Anticommutation bounds for the Kitaev–Ising model on a 14-site fragment of the honeycomb lattice

With Pauli matrices X, Y, Z on 14 sites, H is the sum of
ZᵢZⱼ + 3XᵢXⱼ on i–j = 2–6, 3–7, 4–8, 9–10, 13–14
ZᵢZⱼ + 3YᵢYⱼ on i–j = 1–5, 6–9, 7–8, 10–13, 11–12
4ZᵢZⱼ on i–j = 2–3, 5–6, 7–10, 9–12
Bound its lowest eigenvalue E₀.

Bounds, including those on the stars' eigenvalues, are rounded outwards (lower ones down, upper ones up). Percentages come from the printed bounds.

The 24 terms alone give E₀ ≥ −10×1 − 10×3 − 4×4 = −56. If strings P anticommute in pairs, (Σ cP)² = Σ c². Split H into such groups, and add up their minima:
  3X₂X₆ + 4Z₂Z₃ ≥ −5
  3X₃X₇ + 3Y₇Y₈ + 4Z₇Z₁₀ ≥ −√34
  3X₄X₈ + Z₇Z₈ ≥ −√10
  3X₉X₁₀ + 3Y₆Y₉ + 4Z₉Z₁₂ ≥ −√34
  3X₁₃X₁₄ + 3Y₁₀Y₁₃ ≥ −√18
  3Y₁Y₅ + 4Z₅Z₆ ≥ −5
  the 10 terms left, one by one, ≥ −12
So E₀ ≥ −9×1 − 2×5 − 2×√34 − √10 − √18 − 3 ≥ −41.067.

Halving some terms between two groups does better:
  1.5X₂X₆ + 1.5Y₆Y₉ + 2Z₅Z₆ ≥ −√8.5
  1.5X₂X₆ + 2Z₂Z₃ ≥ −2.5
  1.5X₃X₇ + 1.5Y₇Y₈ + 2Z₇Z₁₀ ≥ −√8.5
  1.5X₃X₇ + 2Z₂Z₃ ≥ −2.5
  1.5X₄X₈ + Z₇Z₈ ≥ −√3.25
  1.5X₄X₈ + 1.5Y₇Y₈ ≥ −√4.5
  1.5X₉X₁₀ + 1.5Y₆Y₉ + 2Z₉Z₁₂ ≥ −√8.5
  1.5X₉X₁₀ + 1.5Y₁₀Y₁₃ + 2Z₇Z₁₀ ≥ −√8.5
  1.5X₁₃X₁₄ + Z₁₀Z₁₃ ≥ −√3.25
  1.5X₁₃X₁₄ + 1.5Y₁₀Y₁₃ ≥ −√4.5
  3Y₁Y₅ + 2Z₅Z₆ ≥ −√13
  3Y₁₁Y₁₂ + 2Z₉Z₁₂ ≥ −√13
  the 8 terms left, one by one, ≥ −8
So E₀ ≥ −8×1 − 4×√8.5 − 2×2.5 − 2×√3.25 − 2×√4.5 − 2×√13 ≥ −39.722.

Or split H into stars, each with half of each of one site's bonds. Their lowest eigenvalues are at least −2 for {1,4,11,14}, −3.001 for {2,3,5,12}, −3.779 for {6,7,9,10} and −2.68 for {8,13}, so E₀ ≥ −40.48.

From above, take a stabilizer state with Z₂Z₆ = Z₃Z₇ = Z₄Z₈ = X₄X₈ = Z₉Z₁₀ = Z₁₃Z₁₄ = X₁₃X₁₄ = Z₁Z₅ = Z₆Z₉ = Z₁₁Z₁₂ = Z₂Z₃ = Z₅Z₆ = Z₉Z₁₂ = −1. Then Z₇Z₁₀ = Z₂Z₆·Z₃Z₇·Z₉Z₁₀·Z₆Z₉·Z₂Z₃ = −1. The other 10 terms average 0, as each anticommutes with one of these (X₂X₆ with Z₆Z₉, X₃X₇ with Z₂Z₃, X₉X₁₀ with Z₆Z₉, Y₁Y₅ with Z₅Z₆, Y₆Y₉ with Z₂Z₆, Z₇Z₈ with X₄X₈, Y₇Y₈ with Z₃Z₇, Z₁₀Z₁₃ with X₁₃X₁₄, …). So E₀ ≤ −4×4 − 2×3 − 8×1 = −30.

A Lanczos vector on 16,384 states certifies E₀ ≤ −36.02554. Relative to that upper bound, the groups are 10% off, the stars 12% and the stabilizer state 17%. A moment bound minimizes ⟨H⟩ requiring only ⟨O†O⟩ ≥ 0, for O in the span of 1 and:
  the 42 single Paulis (137 moments after symmetry): no gain over −56
  the 24 terms, knowing only which anticommute (Lovász): E₀ ≥ −38.644, 7.3% off
  the terms, with their true products (270 moments): E₀ ≥ −38.644, 7.3% off
  + all strings on a site or bond (876 moments, 0.4 s): E₀ ≥ −36.909, 2.5% off
  + products of touching terms (1654 moments, 2 s): E₀ ≥ −36.185, 0.44% off

Uncertified means of each type of term:
term | Lovász | last relaxation | a ground state
ZZ on 2–6, 3–7, 4–8, … | −0.873 | −0.882 | −0.899
XX | −0.687 | −0.637 | −0.634
ZZ on 1–5, 6–9, 7–8, … | −0.760 | −0.684 | −0.672
YY | −0.591 | −0.516 | −0.508
ZZ on 2–3, 5–6, 7–10, … | −0.707 | −0.691 | −0.690